An off-centre donor in a flat parabolic wire and a perpendicular magnetic field

The confinement has ω_x = 2, and B = 2 lies along z. In effective atomic units and without spin, H = ½(p + A)² + 2(x − 1)² − 1/r, with A = (0, 2x). Enclose E, the second level, in the 2D continuum.

Bounds, including intermediate ones, are rounded outwards (lower ones down, upper ones up). Gaps and percentages come from the printed numbers.

Expanded, H = H₀ − 1/r with H₀ = ½p² + 4x² − 4x + 2x p_y + 2. Its normal modes have Ω⁴ − 8Ω² = 0, or Ω = 0 and 2.828. So its spectrum starts at E₀ ≈ 1.414.

Giving 0.095p² to the attraction puts its level n = 3/2 at −(2/9)/0.19. Then H₀ − 0.095p² has Ω⁴ − 6.48Ω² = 0, or Ω = 0 and 2.5456; and a classical minimum of −19/31, so it's at least 0.6598. Together, E ≥ −0.5098.

To prove E ≥ ε, show that H − ε has at most one negative eigenvalue. For a share t of the kinetic energy, write H − ε = [t(p² + λ²)/2 − 1/r] + W. The bracket is diagonal in the Sturmians, which are Coulomb functions with the common exponent λ and ⟨1/r⟩ = 1. Its entries are tλn − 1, with n = radial nodes + |m| + ½, so only the first few are negative. If W ≥ 0, then W ≥ WP(PWP)⁻¹PW for any projector P (Aronszajn), and with P on a few Sturmians that leaves a finite matrix.

Now P takes all Sturmians with n ≤ N. The upper bound is Rayleigh–Ritz's in the same shells, with its own λ, and both are checked in interval arithmetic.
N | functions | λ | t | lower | upper | gap/binding | seconds, given λ
3/2 | 4 | 3.5 | 0.13 | 0.17 | 3.4 | 6.1 | 0.02
5/2 | 9 | 3.5 | 0.097 | 0.50 | 2.3 | 3.4 | 0.02
9/2 | 25 | 4 | 0.062 | 0.73 | 1.35 | 1.2 | 0.02
13/2 | 49 | 3 | 0.079 | 0.814 | 1.07 | 0.49 | 0.02
19/2 | 100 | 4 | 0.0513 | 0.850 | 0.925 | 0.14 | 0.07
27/2 | 196 | 4 | 0.0496 | 0.871 | 0.8938 | 0.043 | 0.2
39/2 | 400 | 5 | 0.034 | 0.8854 | 0.88856 | 0.0060 | 0.4
51/2 | 676 | 5 | 0.034 | 0.88794 | 0.88824 | 5.7e-4 | 1
With E₀ ≈ 1.414214, the binding energy obeys 0.52597 ≤ E₀ − E ≤ 0.52628, and relative gaps use its lower end. The earlier lower bound falls short of the best upper one by 266% (shared kinetic energy). For a host like GaN (mass 0.22, permittivity 9.5) the energy unit is 66.3 meV, so this level lies about 34.9 meV below E₀ at 252 T.

Keeping only the lowest angular momenta, at N = 27/2 and the same λ, with t searched afresh:
max abs(m) | its weight in ψ at N = 51/2 (uncertified) | lower | upper
0 | 0.1515 | −0.6 | 6.1
1 | 0.1548 | 0.26 | 2.9
2 | 0.2283 | 0.52 | 1.84
3 | 0.2508 | 0.70 | 1.30
4 | 0.1544 | 0.73 | 1.06

The best Ritz function's moments (uncertified) are ⟨1/r⟩ ≈ 0.928, ⟨x²⟩ ≈ 1.14, ⟨y²⟩ ≈ 1.86, ⟨x⟩ ≈ 0.935 and ⟨L_z⟩ ≈ −1.88.

Other levels, bounded the same way:
sector | level | lower | upper | level − E ≥ | ≤
all states | 1 | −0.12968 | −0.12967 | −1.01792 | −1.01761

Varying B:
B | E₀ | binding at least | at most
0.7 | 1.059 | 0.3287 | 0.3330
1.4 | 1.221 | 0.4309 | 0.4340
2 | 1.414 | 0.52597 | 0.52628
2.8 | 1.720 | 0.6399 | 0.6438